Magnetization steps of spins 3/2 on a 12-site fragment of the face-centred cubic lattice

All 12 sites have spin s = 3/2. H = Σ J Sᵢ·Sⱼ over 27 bonds:
J = 1 on the path 2–3–…–6, the path 7–8–…–11, 1–3, 1–4, 1–5, 2–7, 2–8, 3–7, 3–8, 3–9, 4–8, 4–9, 4–10, 5–9, 5–10, 5–11, 6–10, 6–11, 8–12, 9–12, 10–12
Bound the lowest energy E(S) of each total spin. With M the total Sᶻ, which M are provably the ground state's in H − hM?

Bounds on E(S) are rounded outwards (lower ones down, upper ones up), and the largest ε is rounded up. Gaps, steps and percentages come from the printed numbers.

The polarized state has E(18) = 27×2.25 = 60.75. A magnon Σ uᵢS⁻ᵢ lowers this by ε if εuᵢ = Σⱼ J sⱼ(uᵢ − uⱼ). Here Σⱼ J sⱼ is 4.5 on {1,2,6,7,11,12} and 9 on {3,4,5,8,9,10}, which leads to ε(ε − 3/2)(ε − 6)²(ε − 9)(ε − 21/2)²(ε² − 15ε + 81/2)(ε³ − (45/2)ε² + (297/2)ε − 567/2) = 0. The largest ε is the top root of ε³ − (45/2)ε² + (297/2)ε − 567/2, just under 12.3023. With each spin split into 2s spins 1/2, magnons are bosons whose hard cores and SᶻSᶻ repulsion (J > 0) only raise the energy, so E(18 − k) ≥ 60.75 − 12.3023k, and ε is the saturation field.

For S = 6, split H − (23/14)M into solvable pieces, whose minima add up to a lower bound. S(A) sums the spins on the sites A, and a ⊗ b → c gives the sizes of two spins and of their sum. M′ is a piece's own M:
  (3/14) S₂·S₇ − (9/14)M′ is least at 3/2 ⊗ 3/2 → 2: (3/14)×(−3/4) − (9/14)×2 = −81/56; likewise S₆·S₁₁
  (5/14) S₃·S(1,2,7,9) is least at 3/2 ⊗ 6 → 9/2: (5/14)×(−21/2) = −15/4; likewise S₅·S(1,6,9,11), S₈·S(2,4,7,12) and S₁₀·S(4,6,11,12)
  (1/4) S(1,3,4)² − (3/4)M′ is least at spin 1/2: (1/4)×(3/4) − (3/4)×(1/2) = −3/16; likewise S(1,4,5)², S(8,9,12)² and S(9,10,12)²
  (1/14) S(2,3,7)² − (1/4)M′ is least at spin 3/2: (1/14)×(15/4) − (1/4)×(3/2) = −3/28; likewise S(2,7,8)², S(5,6,11)² and S(6,10,11)²
  (1/4) S(2,3,7,8)² − (1/2)M′ is least at spin 0: (1/4)×0 − (1/2)×0 = 0; likewise S(5,6,10,11)²
  (1/4) S(3,4,8,9)² is least at spin 0: (1/4)×0 = 0; likewise S(4,5,9,10)²
  (1/7) S(1,9)·S(3,5) − (1/7)M′ is least at 3 ⊗ 3 → 0: (1/7)×(−12) − (1/7)×0 = −12/7; likewise S(4,12)·S(8,10)
Bonds in several pieces get their full J: 1/2 + 5/14 + 1/7 = 1 on 1–3, 2–3, 3–9; 2×1/2 = 1 on 1–4, 3–4, 3–8, 4–9; 1/2 + 3/14 + 2×1/7 = 1 on 2–7 (and bonds equivalent by symmetry). The pieces' fields total 2×3/4 + 1/7 = 23/14 on 1, 4, 9, 12; 9/14 + 1/2 + 2×1/4 = 23/14 on 2, 6, 7, 11; 3/4 + 1/2 + 1/4 + 1/7 = 23/14 on 3, 5, 8, 10. Subtract the squares' s(s+1) terms, 825/28. The sum is −2×81/56 − 4×15/4 − 4×3/16 − 4×3/28 − 2×12/7 − 825/28 = −1455/28, so at M = S, E(S) ≥ −1455/28 + (23/14)S.

A moment bound minimizes ⟨H⟩ requiring only ⟨O†O⟩ ≥ 0 for spin polynomials O of a given degree, and that S² acts as S(S+1) in the moments used. From degree 2 it also uses two facts about a sector's lowest state: ⟨[H, Sᵢ·Sⱼ×Sₖ]⟩ = 0, and ⟨[O, [H, O]]⟩ ≥ 0 for O = Σ c Sᵢ·Sⱼ. At S = 6 the sizes are 17 (<0.1 s) and 362 (0.5 s) moments. Certified bounds on E(S), with the pieces retuned for each S:
S | multiplets | magnons ≥ | pieces ≥ | degree 1 ≥ | degree 2 ≥ | trial ≤
17 | 11 | 48.44 | 47.75 | 24.90 | 48.35 | 48.45
16 | 66 | 36.14 | 35.15 | 14.39 | 36.88 | 37.08
15 | 286 | 23.84 | 23.06 | 4.61 | 26.30 | 26.59
14 | 989 | 11.54 | 12.45 | −4.46 | 16.59 | 16.95
13 | 2871 | −0.77 | 2.46 | −12.86 | 7.69 | 8.10
12 | 7216 | −13.07 | −6.42 | −20.59 | −0.46 | −0.03
11 | 16,016 | −25.37 | −15.03 | −27.69 | −7.89 | −7.46
10 | 31,812 | −37.67 | −22.37 | −34.16 | −14.65 | −14.24
9 | 57,068 | −49.98 | −28.85 | −40.02 | −20.76 | −20.38
8 | 93,016 | −62.28 | −34.50 | −45.27 | −26.23 | −25.90
7 | 138,216 | −74.58 | −39.36 | −48.97 | −31.06 | −30.81
6 | 187,396 | −86.88 | −42.11 | −49.29 | −35.23 | −35.13
5 | 231,308 | −99.18 | −43.75 | −49.22 | −35.98 | −35.59
4 | 258,192 | −111.49 | −45.25 | −48.91 | −36.36 | −35.74
3 | 256,816 | −123.79 | −46.50 | −48.35 | −36.47 | −35.93
2 | 220,286 | −136.09 | −47.25 | −47.53 | −36.32 | −35.79
1 | 149,226 | −148.39 | −47.25 | −46.43 | −35.92 | −35.20
0 | 52,844 | −160.70 | −47.25 | −44.49 | −35.24 | −34.70

Relative to the spectrum's width, about 60.75 + 35.93 = 96.68, the worst gaps to the trial energies are 130% for magnons (at S = 0), 13% for pieces (at S = 0), 24% for degree 1 (at S = 17) and 0.74% for degree 2 (at S = 1).

M = S is lowest wherever its trial energy − hS is below the lower bound − hS′ of every other spin S′. That proves these steps below saturation:
  M = 6 between h = −35.13 + 35.98 = 0.85 and −31.06 + 35.13 = 4.07
  M = 7 between h = −30.81 + 35.23 = 4.42 and −26.23 + 30.81 = 4.58
  M = 14 between h = 16.95 − 7.69 = 9.26 and 26.3 − 16.95 = 9.35
  M = 15 between h = 26.59 − 16.59 = 10 and 36.88 − 26.59 = 10.29
  M = 16 between h = 37.08 − 26.3 = 10.78 and 48.44 − 37.08 = 11.36
  M = 17 between h = 48.45 − 36.88 = 11.57 and 60.75 − 48.45 = 12.3
The widest of these, at 1/3 of the full M, spans 26% of the saturation field. With the upper and lower bounds swapped, the same test shows that S = 0 and 1 are never lowest at any h ≥ 0. The table leaves M = 2, 3, 4, 5, 8, 9, 10, 11, 12 and 13 undecided.